The second heavy-hole miniband of a Ge/SiGe superlattice with three layers in 7.2 nm

At zero in-plane momentum, a heavy hole's envelope u(z) has H = −(d/dz) p (d/dz) + V, with p = (38.1/m) meV nm² for a relative mass m. These model layers repeat without end:

layer | material | d (nm) | V (meV) | m
1 | Si0.3Ge0.7 | 2 | 210 | 0.22
2 | Ge | 4 | 0 | 0.2
3 | Si0.15Ge0.85 | 1.2 | 100 | 0.21

Enclose miniband 2 for all Bloch vectors, in meV.

All bounds are rounded outwards (lower ones down, upper ones up). Widths, gaps and percentages come from the printed bounds.

A free (Neumann) cut lets u jump, so it can only lower the levels. A hard (Dirichlet) one forces u = 0, and can only raise them. Neither leaves any dependence on the Bloch vector. Cutting all three interfaces leaves boxes with levels V + p(jπ/d)², from j = 0 if free and j = 1 if hard. Here p ≈ 173.182, 190.50, 181.43 and pπ²/d² ≈ 427.31, 117.51, 1243.5. Rounded outwards, the free levels start 0, 100, 117 and the hard ones 118, 471, 638.

Each level is certified by a count. A layer's solution with end values u and w gives ⟨H − E⟩ = a(u² + w²) − 2buw, where q = √(|E − V|/p), a = pq cot qd and b = pq/sin qd (hyperbolic if E < V). Adding these forms gives an exact Schur complement, a cyclic matrix in which neighbouring interfaces couple by −b (the last by +b if u is antiperiodic). So the levels below E number Σ ⌊qd/π⌋, over layers with E > V, plus that matrix's negative pivots (Wittrick–Williams).

By Floquet theory the bottom of miniband 2 is the second antiperiodic level. At E = 144, with p and q unrounded in the later columns:

layer | E − V | q | qd | a | b
1 | −66 | 0.6173 | 1.235 | 126.68 | 67.96
2 | 144 | 0.8694 | 3.478 | 474.06 | −502.16
3 | 44 | 0.4925 | 0.591 | 133.17 | 160.36

From the interface before layer 1, the diagonal is 259.85, 600.74, 607.23 and the corner entry 160.36. These rounded entries have pivots 260, 583, 0.44, of the same signs as the exact ones, so the count is 1 + 0 = 1 and the bottom is above 144.

The top of miniband 2 is the second periodic level. At E = 187.8:

layer | E − V | q | qd | a | b
1 | −22.2 | 0.3580 | 0.716 | 100.91 | 79.61
2 | 187.8 | 0.9929 | 3.972 | 173.00 | −256.33
3 | 87.8 | 0.6957 | 0.835 | 114.32 | 170.29

From the interface before layer 1, the diagonal is 215.23, 273.91, 287.32 and the corner entry −170.29. These rounded entries have pivots 215, 244, −0.33, of the same signs as the exact ones, so the count is 1 + 1 = 2 and the top is below 187.8.

Bisecting on the same count gives the levels for each choice of cut:

cut at | bottom ≥ | top ≤ | excess over the last row's width | time
every interface | 100 | 471 | 751% | –
middle of layer 1 only | 143.9 | 188.8 | 2.9% | 34 ms on average
middle of layer 2 only | 52 | 198 | 235% | –
middle of layer 3 only | 141.9 | 223.3 | 87% | –
no cut | 144.09 | 187.71 | – | 34 ms

With no cut, the bottom is also at most 144.10 and the top at least 187.70, so the width lies in [43.60, 43.62]. Miniband 1 ends in [49.18, 49.19], so the gap below lies in [94.90, 94.92]. Miniband 3 starts in [260.23, 260.24], so the gap above lies in [72.52, 72.54].